A conformal image of the disc, of degree 13 and with twofold symmetry

The region is the image of |z| < 1 under f = z + z³/3 + z⁵/5 + z⁷/7 + z⁹/27 + z¹¹/33 + z¹³/39. Bound the lowest eigenvalue λ of the continuum −∇² with a hard wall.

Bounds are rounded outwards (lower ones down, upper ones up). Gaps and percentages come from the printed bounds.

Here f′ = 1 + z² + z⁴ + z⁶ + z⁸/3 + z¹⁰/3 + z¹²/3. As (1 − z²)f′ = 1 − 2z⁸/3 − z¹⁴/3 has a positive real part, f is close-to-convex and so one-to-one (Kaplan). Pulled back to the disc, with z = r exp(iθ), the problem is −∇²ψ = λ|f′|²ψ. The area is π(1 + 1/3 + 1/5 + 1/7 + 1/81 + 1/99 + 1/117) ≤ 1.70719π, so with j = 2.4048255…, Faber–Krahn gives λ ≥ j²/1.70719 ≥ 3.387. The trial state 1 − r² gives λ ≤ 1/(1/6 + 1/60 + 1/210 + 1/504 + 1/8910 + 1/15444 + 1/24570) ≤ 5.255. The torsion function solves −∇²w₁ = |f′|² term by term:

source | term of w₁ | ∫source×w₁/π
1 | (1 − r²)/4 | 0.1593027
r⁴ | (1 − r⁶)/36 | 0.0289271
r⁸ | (1 − r¹⁰)/100 | 0.0121113
r¹² | (1 − r¹⁴)/196 | 0.0066773
r¹⁶/9 | (1 − r¹⁸)/2916 | 0.0004709
r²⁰/9 | (1 − r²²)/4356 | 0.0003258
r²⁴/9 | (1 − r²⁶)/6084 | 0.0002389
2r² × cos 2θ | (r² − r⁴)/6 × cos 2θ | 0.0232800
2r⁶ × cos 2θ | (r² − r⁸)/30 × cos 2θ | 0.0099183
2r¹⁰ × cos 2θ | (r² − r¹²)/70 × cos 2θ | 0.0055231
2r¹⁴/3 × cos 2θ | (r² − r¹⁶)/378 × cos 2θ | 0.0011761
2r¹⁸/9 × cos 2θ | (r² − r²⁰)/1782 × cos 2θ | 0.0002724
2r²²/9 × cos 2θ | (r² − r²⁴)/2574 × cos 2θ | 0.0002005
2r⁴ × cos 4θ | (r⁴ − r⁶)/10 × cos 4θ | 0.0058030
2r⁸ × cos 4θ | (r⁴ − r¹⁰)/42 × cos 4θ | 0.0032193
2r¹²/3 × cos 4θ | (r⁴ − r¹⁴)/270 × cos 4θ | 0.0006837
2r¹⁶/3 × cos 4θ | (r⁴ − r¹⁸)/462 × cos 4θ | 0.0004742
2r²⁰/9 × cos 4θ | (r⁴ − r²²)/2106 × cos 4θ | 0.0001161
2r⁶ × cos 6θ | (r⁶ − r⁸)/14 × cos 6θ | 0.0018513
2r¹⁰/3 × cos 6θ | (r⁶ − r¹²)/162 × cos 6θ | 0.0003915
2r¹⁴/3 × cos 6θ | (r⁶ − r¹⁶)/330 × cos 6θ | 0.0002707
2r¹⁸/3 × cos 6θ | (r⁶ − r²⁰)/546 × cos 6θ | 0.0001985
2r⁸/3 × cos 8θ | (r⁸ − r¹⁰)/54 × cos 8θ | 0.0001493
2r¹²/3 × cos 8θ | (r⁸ − r¹⁴)/198 × cos 8θ | 0.0001038
2r¹⁶/3 × cos 8θ | (r⁸ − r¹⁸)/390 × cos 8θ | 0.0000765
2r¹⁰/3 × cos 10θ | (r¹⁰ − r¹²)/66 × cos 10θ | 0.0000660
2r¹⁴/3 × cos 10θ | (r¹⁰ − r¹⁶)/234 × cos 10θ | 0.0000483
2r¹²/3 × cos 12θ | (r¹² − r¹⁴)/78 × cos 12θ | 0.0000235

The last column adds up to m₁ ≤ 0.26191. The disc with the same torsional rigidity πm₁ has a lower level (Kohler-Jobin), so λ ≥ j²/√(8m₁) ≥ 3.9952. Iterate −∇²wₙ₊₁ = |f′|²wₙ exactly, with mₙ = ∫|f′|²wₙ/π and m₀ = area/π. Then wₙ has the energy m₂ₙ₋₁/m₂ₙ, an upper bound, and the variance m₂ₙ₋₂/m₂ₙ − (m₂ₙ₋₁/m₂ₙ)². From below, Payne–Rayner's (∫ψ)² ≥ (4π/λ)∫ψ² gives λ²ⁿ⁺¹ ≥ 4/m₂ₙ, and Temple can use λ₂ ≥ 6.77, twice Faber–Krahn's bound (Krahn–Szegő).

n | m₂ₙ₋₁ | m₂ₙ | variance | Payne–Rayner | Temple | upper | Temple's gap/upper | time so far
1 | 0.261900 | 0.0530085 | 7.795 | 4.2257 | 0.679 | 4.941 | 86% | 9 ms
2 | 0.0110946 | 0.00234080 | 0.181 | 4.4313 | 4.650 | 4.740 | 1.9% | 60 ms
3 | 0.000495175 | 0.000104854 | 0.022 | 4.5133 | 4.711 | 4.7226 | 0.25% | 0.2 s

The best mixtures of the first two, three and four iterates put λ in [4.672, 4.729], [4.7174, 4.7195] and [4.719346, 4.719355]. Against the last upper bound, Faber–Krahn is 28% too low, and Kohler-Jobin 15%.